An atom without the Pauli principle: 45 bosons around a charge 68

In atomic units and in the continuum, 45 bosons of unit mass around a fixed charge 68 have H = Σ (pᵢ²/2 − 68/rᵢ) + Σ 1/rᵢⱼ, with 990 pairs. Bound the lowest energy E.

Final and intermediate bounds are rounded outwards (lower ones down, upper ones up), with their coefficients rounded in the safe direction. Gaps and percentages come from the printed numbers.

1. No repulsion. All 45 can be in 1s, so E ≥ −45·68²/2 = −104040.

2. Pair projections. Let Pᵢ project particle i on e^(−68r), outside which its energy is at least −578. Two particles in e^(−68r) have ⟨r₁₂⟩ = 35/1088, so by Cauchy–Schwarz 1/rᵢⱼ ≥ (1088/35)PᵢPⱼ. With n = Σ Pᵢ,
H ≥ −26010 − 1734n + (544/35)n(n − 1).
Raising n lowers this while n < 1785/32, so the worst n is 45: E ≥ −26010 − 78030 + 215424/7 = −512856/7 ≥ −73270.

3. Onsager's inequality with a fitted potential. The kernel (1 − e^(−μr))/r < 1/r is positive definite, and completing its square about a potential u(r)/r with u(0) = 0 gives Σ 1/rᵢⱼ ≥ Σ u(rᵢ)/rᵢ − ½∫(u′² + u″²/μ²)dr − 45μ/2. Choose a positive orbital φ with the cusp 68, and read off the Φ = u/r that makes it the ground state of p²/2 − 68/r + Φ. The rows are at and near φ's optimized power.
For φ = y^0.5·e^(−47r) with y = 1/(1 + 42r), the level is −1104.5 and Φ = 1869y + 661.5y². Then u′ = 1207.5y² + 1323y³, u″ = −42(2415y³ + 3969y⁴) and dr = −dy/(42y²), so
∫u′² = (1207.5²/3 + 1207.5·661.5 + 0.8·661.5²)/42 ≤ 38930, ∫u″² = 42·(0.8·1207.5² + 4·1207.5·661.5 + 36·661.5²/7) ≤ 277800000,
and μ = 230 gives E ≥ −45·1104.5 − 38930/2 − 277800000/(2·230²) − 5175 ≥ −76970.
For φ = y^0.9·e^(−41r) with y = 1/(1 + 30r), the level is −840.5 and Φ = 1917y + 769.5y². Then u′ = 1147.5y² + 1539y³, u″ = −30(2295y³ + 4617y⁴) and dr = −dy/(30y²), so
∫u′² = (1147.5²/3 + 1147.5·769.5 + 0.8·769.5²)/30 ≤ 59860, ∫u″² = 30·(0.8·1147.5² + 4·1147.5·769.5 + 36·769.5²/7) ≤ 229000000,
and μ = 200 gives E ≥ −45·840.5 − 59860/2 − 229000000/(2·200²) − 4500 ≥ −75120.
For φ = y²·e^(−32r) with y = 1/(1 + 18r), the level is −512 and Φ = 1800y + 972y². Then u′ = 828y² + 1944y³, u″ = −18(1656y³ + 5832y⁴) and dr = −dy/(18y²), so
∫u′² = (828²/3 + 828·972 + 0.8·972²)/18 ≤ 99400, ∫u″² = 18·(0.8·828² + 4·828·972 + 36·972²/7) ≤ 155300000,
and μ = 200 gives E ≥ −45·512 − 99400/2 − 155300000/(2·200²) − 4500 ≥ −79190.

4. A trial state. All 45 in e^(−ζr), where ⟨1/r₁₂⟩ = 5ζ/8, have ⟨H⟩ = 45ζ²/2 − 3060ζ + 2475ζ/4. At ζ = 217/4, E ≤ −45·(217/4)²/2 ≤ −66210.

Result: −73270 ≤ E ≤ −66210. Relative to the trial energy's rise above step 1, 37830, the gaps are 18.7% (pair projections) and 23.6% (Onsager, fitted orbital). The best product state has −66840 (uncertified), 6430 above the lower bound and 630 below the upper. For the power 0.9, the terms in μ come to about 7360, or 82.6% of that bound's gap of 8910.

Second case. 45 bosons of unit mass around a fixed charge 90 have H = Σ (pᵢ²/2 − 90/rᵢ) + Σ 1/rᵢⱼ, with 990 pairs.

1. No repulsion. All 45 can be in 1s, so E ≥ −45·90²/2 = −182250.

2. Pair projections. Let Pᵢ project particle i on e^(−90r), outside which its energy is at least −2025/2. Two particles in e^(−90r) have ⟨r₁₂⟩ = 7/288, so by Cauchy–Schwarz 1/rᵢⱼ ≥ (288/7)PᵢPⱼ. With n = Σ Pᵢ,
H ≥ −91125/2 − 6075n/2 + (144/7)n(n − 1).
Raising n lowers this while n < 4725/64, so the worst n is 45: E ≥ −91125/2 − 273375/2 + 285120/7 = −990630/7 ≥ −141520.

3. Hulthén screening. With v = δ/(e^(δr) − 1), 45 bosons in the potential −90v have at least S = −(45/2)(90 − δ/2)² = −182250 + 2025δ − 45δ²/8. A cloud with potential Q(1/r − v) turns p²/2 − 90/r into Q/90 of the screened operator plus 1 − Q/90 of the bare one, and each is filled separately. The kernel w = 1/r − v has a positive Fourier transform (Mathieu's inequality), and w(0) = δ/2. So the w-energy of 45 unit charges and a central −Q, self-energies included, isn't negative: Σ 1/rᵢⱼ ≥ QΣ w(rᵢ) − (45 + Q²)δ/4. The rows show the best Q from a scan of integers, and a few others.
Q = 22: E ≥ (11/45)S − (34/45)·182250 − (45/4 + 484/4)δ ≥ −182250 + 362.7δ − 1.375δ², at least −158340 for δ = 130.
Q = 30: E ≥ (1/3)S − (2/3)·182250 − (45/4 + 900/4)δ ≥ −182250 + 438.7δ − 1.875δ², at least −156610 for δ = 120.
Q = 45: E ≥ (1/2)S − (1/2)·182250 − (45/4 + 2025/4)δ ≥ −182250 + 495δ − 2.813δ², at least −160480 for δ = 88.

4. Onsager's inequality with a fitted potential. The kernel (1 − e^(−μr))/r < 1/r is positive definite, and completing its square about a potential u(r)/r with u(0) = 0 gives Σ 1/rᵢⱼ ≥ Σ u(rᵢ)/rᵢ − ½∫(u′² + u″²/μ²)dr − 45μ/2.
For φ = y^0.3·e^(−70.2r) with y = 1/(1 + 66r), the level is −2464.02 and Φ = 2696.76y + 849.42y². Then u′ = 1847.34y² + 1698.84y³, u″ = −66(3694.68y³ + 5096.52y⁴) and dr = −dy/(66y²), so
∫u′² = (1847.34²/3 + 1847.34·849.42 + 0.8·849.42²)/66 ≤ 49760, ∫u″² = 66·(0.8·1847.34² + 4·1847.34·849.42 + 36·849.42²/7) ≤ 839400000,
and μ = 300 gives E ≥ −45·2464.02 − 49760/2 − 839400000/(2·300²) − 6750 ≥ −147180.
For φ = y^0.6·e^(−64.8r) with y = 1/(1 + 42r), the level is −2099.52 and Φ = 2691.36y + 846.72y². Then u′ = 1844.64y² + 1693.44y³, u″ = −42(3689.28y³ + 5080.32y⁴) and dr = −dy/(42y²), so
∫u′² = (1844.64²/3 + 1844.64·846.72 + 0.8·846.72²)/42 ≤ 77850, ∫u″² = 42·(0.8·1844.64² + 4·1844.64·846.72 + 36·846.72²/7) ≤ 531600000,
and μ = 300 gives E ≥ −45·2099.52 − 77850/2 − 531600000/(2·300²) − 6750 ≥ −143110.
For φ = y·e^(−60r) with y = 1/(1 + 30r), the level is −1800 and Φ = 2700y + 900y². Then u′ = 1800y² + 1800y³, u″ = −30(3600y³ + 5400y⁴) and dr = −dy/(30y²), so
∫u′² = (1800²/3 + 1800·900 + 0.8·900²)/30 = 111600, ∫u″² = 30·(0.8·1800² + 4·1800·900 + 36·900²/7) ≤ 397200000,
and μ = 260 gives E ≥ −45·1800 − 111600/2 − 397200000/(2·260²) − 5850 ≥ −145590.

5. A trial state. All 45 in e^(−ζr), where ⟨1/r₁₂⟩ = 5ζ/8, have ⟨H⟩ = 45ζ²/2 − 4050ζ + 2475ζ/4. At ζ = 305/4, E ≤ −45·(305/4)²/2 ≤ −130810.

Result: −141520 ≤ E ≤ −130810. Relative to the trial energy's rise above step 1, 51440, the gaps are 20.8% (pair projections), 50.2% (Onsager, Hulthén cloud) and 23.9% (Onsager, fitted orbital). The best product state has −131430 (uncertified). For the power 0.6, the terms in μ come to about 9700, or 78.9% of that bound's gap of 12300.